BC₃²²⁺ as a long rectangle: a two-sided bound from Temple's inequality, with the next level bounded by Sturmians

An electron moves around these fixed nuclei, with positions (x, y, z) in bohr:
  1: charge 5 at (0.179, 0.089, 0)
  2: charge 6 at (0.179, −0.071, 0)
  3: charge 6 at (−0.141, 0.089, 0)
  4: charge 6 at (−0.141, −0.071, 0)
E is the ground-state energy. In atomic units, without the constant repulsion between the nuclei, H = −∇²/2 + V, where V is the sum over the nuclei of −(charge)/(distance from the nucleus). Write Δ for ∇².
A variational calculation with many Gaussians gives E ≈ −91.64 (computed). It guides the search, but the proof does not rely on it. The task is to bound E from both sides, without a basis set. Proved bounds are rounded outwards at each step, and the window comes from the printed bounds.

Let E₁ be the next level among states that are even in z, as the lowest one is. On these states (H − E)(H − E₁) ≥ 0, as no level lies between. For a trial state with mean ⟨H⟩ < E₁ and variance σ² = ⟨H²⟩ − ⟨H⟩², that gives
  ⟨H⟩ − σ²/(E₁ − ⟨H⟩) ≤ E ≤ ⟨H⟩ (Temple's inequality).
E₁ may be replaced by a proved lower bound that is still above ⟨H⟩, but not by a variational estimate, which is too high. So first bound E₁ from below.

Let T = (k² − ∇²)/2. By the Birman–Schwinger principle, H has as many levels below −k²/2 as −kT⁻¹V has eigenvalues above k. For one nucleus of charge Z, that operator's eigenvalues are Z/n, and its eigenfunctions are the Sturmians of shell n, which are hydrogen-like orbitals that all have the exponent k. Keep the shells n ≤ N on each nucleus, and raise its other eigenvalues to Z/(N + 1). In the inner product ⟨f|T|g⟩, that gives
  −kT⁻¹V ≤ C + F,
where the number C is the sum of Z/(N + 1) over the nuclei, and F is the sum of Z(1/n − 1/(N + 1)) times the projection on each shell that is kept. F has finite rank, so its eigenvalues are those of a small matrix of the Sturmians' overlaps. These are polynomials times exponentials, such as (1 + kR) exp(−kR) for two 1s Sturmians a distance R apart. If C plus F's second largest eigenvalue on these states is at most k, then E₁ ≥ −k²/2. Here are the smallest such k, rounded up, as shells are added:
  N | size of the matrix | C | k | F's two largest eigenvalues | −k²/2, rounded down
  1 | 4 | 11.500 | 15.1 | 4.029, 3.508 | −114.1
  2 | 16 | 7.667 | 12.8 | 6.732, 5.114 | −82.0
  3 | 40 | 5.750 | 12.2 | 8.590, 6.421 | −74.5
At k = 12.2, the condition was verified in interval arithmetic, which proves E₁ ≥ −74.5.

Terms that are alike share a coefficient, and are written as sums:
  Σ is over all the nuclei
  Σ_A is over nucleus 1
  Σ_C is over nucleus 3
  Σ_K is over the pair (1, 2), 0.16 apart
  Σ_L is over the pair (3, 4), 0.16 apart
  Σ_M is over the pair (1, 3), 0.32 apart
  Σ_N is over the pair (2, 4), 0.32 apart
  Σ_P is over the pair (2, 3), 0.36 apart
Inside a sum, a is the electron's distance from the first nucleus and b from the second. So |∇a| = 1 and Δa = 2/a, and c = ∇a·∇b is the cosine of the angle between the directions to the two nuclei. Also r² = x² + y² + z².

Now take ψ = P, with P a combination of Slater-like functions, so that Hψ = VP − ΔP/2. The variance is the mean square of Hψ/ψ − ⟨H⟩, the deviation of the local energy. The tables of regions show where that is large, but do not steer the search. Each round scans a fixed list of functions, with exponents and constants sized from the variational calculation, skipping any that are nearly combinations of those in use. Of the candidates that do not raise ⟨H⟩ too far, it keeps the one that gives the least σ². The others shown are sampled afterwards, favouring a low σ² or ⟨H⟩ but leaving out near-ties with the one kept. These rounds are only computed, and the last state is then treated rigorously.

Using the computed E, draw an exponent at random near 0.9√(−2E), and round it. Start with equal orbitals on all the nuclei, P = Σ(exp(−12a)).
Then ⟨H⟩ ≈ −86.9 and σ² ≈ 2000. Temple's correction is about 2000/12 ≈ 170.

Round 1. The variance comes from these regions:
  region | probability | share of σ² | mean deviation there
  within 0.05 of nucleus 1 | 3% | 30% | 100
  within 0.05 of nucleus 2 | 2% | 18% | 80
  within 0.05 of nucleus 3 | 3% | 18% | 70
  within 0.05 of nucleus 4 | 2% | 18% | 70
  in between | 88% | 16% | −9
  over 0.3 from every nucleus | 2% | under 0.5% | −6
Some of the candidates have these Laplacians:
  f = Σ_P((a + b) exp(−6a − 6b)), Δf = Σ_P((2/a + 2/b − 48 − 12a/b − 12b/a + 72a + 72b − 24c + 72ac + 72bc) exp(−6a − 6b)).
  f = Σ_P(exp(−6a − 6b)), Δf = Σ_P((−12/a − 12/b + 72 + 72c) exp(−6a − 6b)).
  f = Σ_N(a exp(−12b)), Δf = Σ_N((2/a − 24a/b + 144a − 24c) exp(−12b)).
  f = Σ_M((a − b)² exp(−6a − 6b)), Δf = Σ_M((4(a − b)/a − 12(a − b)²/a − 4(a − b)/b − 12(a − b)²/b + 4(1 − c) + 72(1 + c)(a − b)²) exp(−6a − 6b)).
With the coefficients that minimize σ² for each of the 90 candidates, the results include:
  function | its coefficient | ⟨H⟩ | σ²
  Σ_P((a + b) exp(−6a − 6b)) | 28 | −89.92 | 136
  Σ_P(exp(−6a − 6b)) | 15 | −90.52 | 190
  Σ_N(a exp(−12b)) | no gain (meaning under about 1%)
  Σ_M((a − b)² exp(−6a − 6b)) | −28 | −88.35 | 1570
Keep Σ_P((a + b) exp(−6a − 6b)). Rounded, P = Σ(exp(−12a)) + 30 Σ_P((a + b) exp(−6a − 6b)).
Then ⟨H⟩ ≈ −89.8 and σ² ≈ 140. Temple's correction is about 140/15 ≈ 9.3.

Round 2. The variance comes from these regions:
  region | probability | share of σ² | mean deviation there
  within 0.05 of nucleus 1 | 1% | 4% | −3
  within 0.05 of nucleus 2 | 1% | 2% | 2
  within 0.05 of nucleus 3 | 2% | 2% | −1
  within 0.05 of nucleus 4 | 1% | 8% | −32
  in between | 90% | 75% | within ±0.5
  over 0.3 from every nucleus | 5% | 9% | 16
Some of the candidates have these Laplacians:
  f = Σ_C(a exp(−12a)), Δf = Σ_C((2/a − 48 + 144a) exp(−12a)).
  f = exp(−20√(0.1 + r²)), Δf = (400r²/(0.1 + r²) + 20r²/((0.1 + r²)√(0.1 + r²)) − 60/√(0.1 + r²)) exp(−20√(0.1 + r²)).
  f = z² exp(−12√(0.1 + r²))/(0.1 + r²), Δf = (2/(0.1 + r²) − 84z²/((0.1 + r²)√(0.1 + r²)) − 14z²/(0.1 + r²)² + 144r²z²/(0.1 + r²)² + 60r²z²/((0.1 + r²)²√(0.1 + r²)) + 8r²z²/(0.1 + r²)³) exp(−12√(0.1 + r²)).
  f = Σ_L(exp(−6a − 6b)), Δf = Σ_L((−12/a − 12/b + 72 + 72c) exp(−6a − 6b)).
  f = y² exp(−12√(0.03 + r²))/(0.03 + r²), Δf = (2/(0.03 + r²) − 84y²/((0.03 + r²)√(0.03 + r²)) − 14y²/(0.03 + r²)² + 144r²y²/(0.03 + r²)² + 60r²y²/((0.03 + r²)²√(0.03 + r²)) + 8r²y²/(0.03 + r²)³) exp(−12√(0.03 + r²)).
With the coefficients that minimize σ² for each of the 89 candidates, the results include:
  function | its coefficient | ⟨H⟩ | σ²
  Σ_C(a exp(−12a)) | no gain
  exp(−20√(0.1 + r²)) | 330 | −90.82 | 96.2
  z² exp(−12√(0.1 + r²))/(0.1 + r²) | −52 | −90.29 | 107
  Σ_L(exp(−6a − 6b)) | 4.5 | −90.67 | 75.4
  y² exp(−12√(0.03 + r²))/(0.03 + r²) | −3.1 | −90.01 | 129
Keep Σ_L(exp(−6a − 6b)). Rounded, P = Σ(exp(−12a)) + 30 Σ_P((a + b) exp(−6a − 6b)) + 4 Σ_L(exp(−6a − 6b)).
Then ⟨H⟩ ≈ −90.7 and σ² ≈ 76. Temple's correction is about 76/16 ≈ 4.8.

Round 3. The variance comes from these regions:
  region | probability | share of σ² | mean deviation there
  within 0.05 of nucleus 1 | 1% | 3% | −9
  within 0.05 of nucleus 2 | 1% | 2% | −4
  within 0.05 of nucleus 3 | 2% | 4% | 8
  within 0.05 of nucleus 4 | 2% | 3% | −9
  in between | 90% | 78% | −1
  over 0.3 from every nucleus | 4% | 10% | 14
Some of the candidates have these Laplacians:
  f = exp(−20√(0.03 + r²)), Δf = (400r²/(0.03 + r²) + 20r²/((0.03 + r²)√(0.03 + r²)) − 60/√(0.03 + r²)) exp(−20√(0.03 + r²)).
  f = Σ_K(a exp(−12b)), Δf = Σ_K((2/a − 24a/b + 144a − 24c) exp(−12b)).
With the coefficients that minimize σ² for each of the 88 candidates, the results include:
  function | its coefficient | ⟨H⟩ | σ²
  exp(−20√(0.03 + r²)) | 15 | −91.10 | 50.6
  Σ_P(exp(−6a − 6b)) | 7.1 | −91.13 | 53.9
  exp(−20√(0.1 + r²)) | 420 | −91.28 | 37.9
  Σ_K(a exp(−12b)) | −1.8 | −90.71 | 70.1
Keep exp(−20√(0.1 + r²)). Rounded, P = Σ(exp(−12a)) + 16 Σ_P((a + b) exp(−6a − 6b)) + 4 Σ_L(exp(−6a − 6b)) + 400 exp(−20√(0.1 + r²)).
Then ⟨H⟩ ≈ −91.3 and σ² ≈ 38. Temple's correction is about 38/17 ≈ 2.2.

Round 4. The variance comes from these regions:
  region | probability | share of σ² | mean deviation there
  within 0.05 of nucleus 1 | 1% | 12% | within ±0.5
  within 0.05 of nucleus 2 | 1% | 6% | −8
  within 0.05 of nucleus 3 | 2% | 5% | 5
  within 0.05 of nucleus 4 | 2% | 4% | −5
  in between | 91% | 70% | within ±0.5
  over 0.3 from every nucleus | 3% | 3% | 7
Some of the candidates have these Laplacians:
  f = Σ_K(exp(−6a − 6b)), Δf = Σ_K((−12/a − 12/b + 72 + 72c) exp(−6a − 6b)).
  f = Σ_P(ab exp(−6a − 6b)), Δf = Σ_P((2a/b + 2b/a − 12a(2 + c) − 12b(2 + c) + 2c + 72ab(1 + c)) exp(−6a − 6b)).
  f = Σ_A(exp(−40a)), Δf = Σ_A((1600 − 80/a) exp(−40a)).
  f = Σ_K(b² exp(−12a)), Δf = Σ_K((6 − 24b²/a + 144b² − 48bc) exp(−12a)).
With the coefficients that minimize σ² for each of the 87 candidates, the results include:
  function | its coefficient | ⟨H⟩ | σ²
  Σ_K(exp(−6a − 6b)) | 2.2 | −91.54 | 23.3
  Σ_K(a exp(−12b)) | −0.99 | −91.27 | 36.0
  Σ_P(ab exp(−6a − 6b)) | −20 | −91.31 | 36.4
  Σ_A(exp(−40a)) | −0.10 | −91.35 | 32.2
  Σ_N(a exp(−12b)) | 0.57 | −91.27 | 36.3
  Σ_K(b² exp(−12a)) | −7.2 | −91.30 | 31.2
Keep Σ_K(exp(−6a − 6b)). Rounded, P = Σ(exp(−12a)) + 16 Σ_P((a + b) exp(−6a − 6b)) + 4 Σ_L(exp(−6a − 6b)) + 500 exp(−20√(0.1 + r²)) + 2 Σ_K(exp(−6a − 6b)).
Then ⟨H⟩ ≈ −91.5 and σ² ≈ 24. Temple's correction is about 24/17 ≈ 1.4.

Round 5. The variance comes from these regions:
  region | probability | share of σ² | mean deviation there
  within 0.05 of nucleus 1 | 1% | 25% | 11
  within 0.05 of nucleus 2 | 1% | 3% | −3
  within 0.05 of nucleus 3 | 2% | 3% | within ±0.5
  within 0.05 of nucleus 4 | 2% | 12% | −10
  in between | 91% | 53% | within ±0.05
  over 0.3 from every nucleus | 3% | 4% | 5
Some of the candidates have these Laplacians:
  f = Σ_M(b exp(−12a)), Δf = Σ_M((2/b − 24b/a + 144b − 24c) exp(−12a)).
  f = Σ_L((a − b) exp(−12a)), Δf = Σ_L((2/a − 2/b − 48 + 24b/a + 144a − 144b + 24c) exp(−12a)).
  f = Σ_P(exp(−6a − 12b)), Δf = Σ_P((−12/a − 24/b + 180 + 144c) exp(−6a − 12b)).
  f = Σ_M((a² − b²) exp(−20a)), Δf = Σ_M((−120a + 40b²/a + 400a² − 400b² + 80bc) exp(−20a)).
With the coefficients that minimize σ² for each of the 86 candidates, the results include:
  function | its coefficient | ⟨H⟩ | σ²
  Σ_M(b exp(−12a)) | −1.2 | −91.56 | 16.4
  Σ_L((a − b) exp(−12a)) | no gain
  Σ_P(exp(−6a − 12b)) | no gain
  Σ_M((a − b)² exp(−6a − 6b)) | −12 | −91.55 | 20.2
  Σ_M((a² − b²) exp(−20a)) | 2.5 | −91.57 | 14.3
  Σ_K(b² exp(−12a)) | −5.3 | −91.54 | 20.9
Keep Σ_M((a² − b²) exp(−20a)). Rounded, P = Σ(exp(−12a)) + 12 Σ_P((a + b) exp(−6a − 6b)) + 4 Σ_L(exp(−6a − 6b)) + 500 exp(−20√(0.1 + r²)) + 2.2 Σ_K(exp(−6a − 6b)) + 2.5 Σ_M((a² − b²) exp(−20a)).
Then ⟨H⟩ ≈ −91.57 and σ² ≈ 15. Temple's correction is about 15/17 ≈ 0.88.
One more round still finds a gain, but only five rounds were planned, so stop here.

For the last state kept, integration with interval arithmetic on boxes, with separate bounds at the nuclei and far away, gives −91.613 ≤ ⟨H⟩ ≤ −91.537 and σ² ≤ 14.8. Temple's correction is at most 14.8/17.0 ≤ 0.871, which proves −92.484 ≤ E ≤ −91.537, a window of 0.95.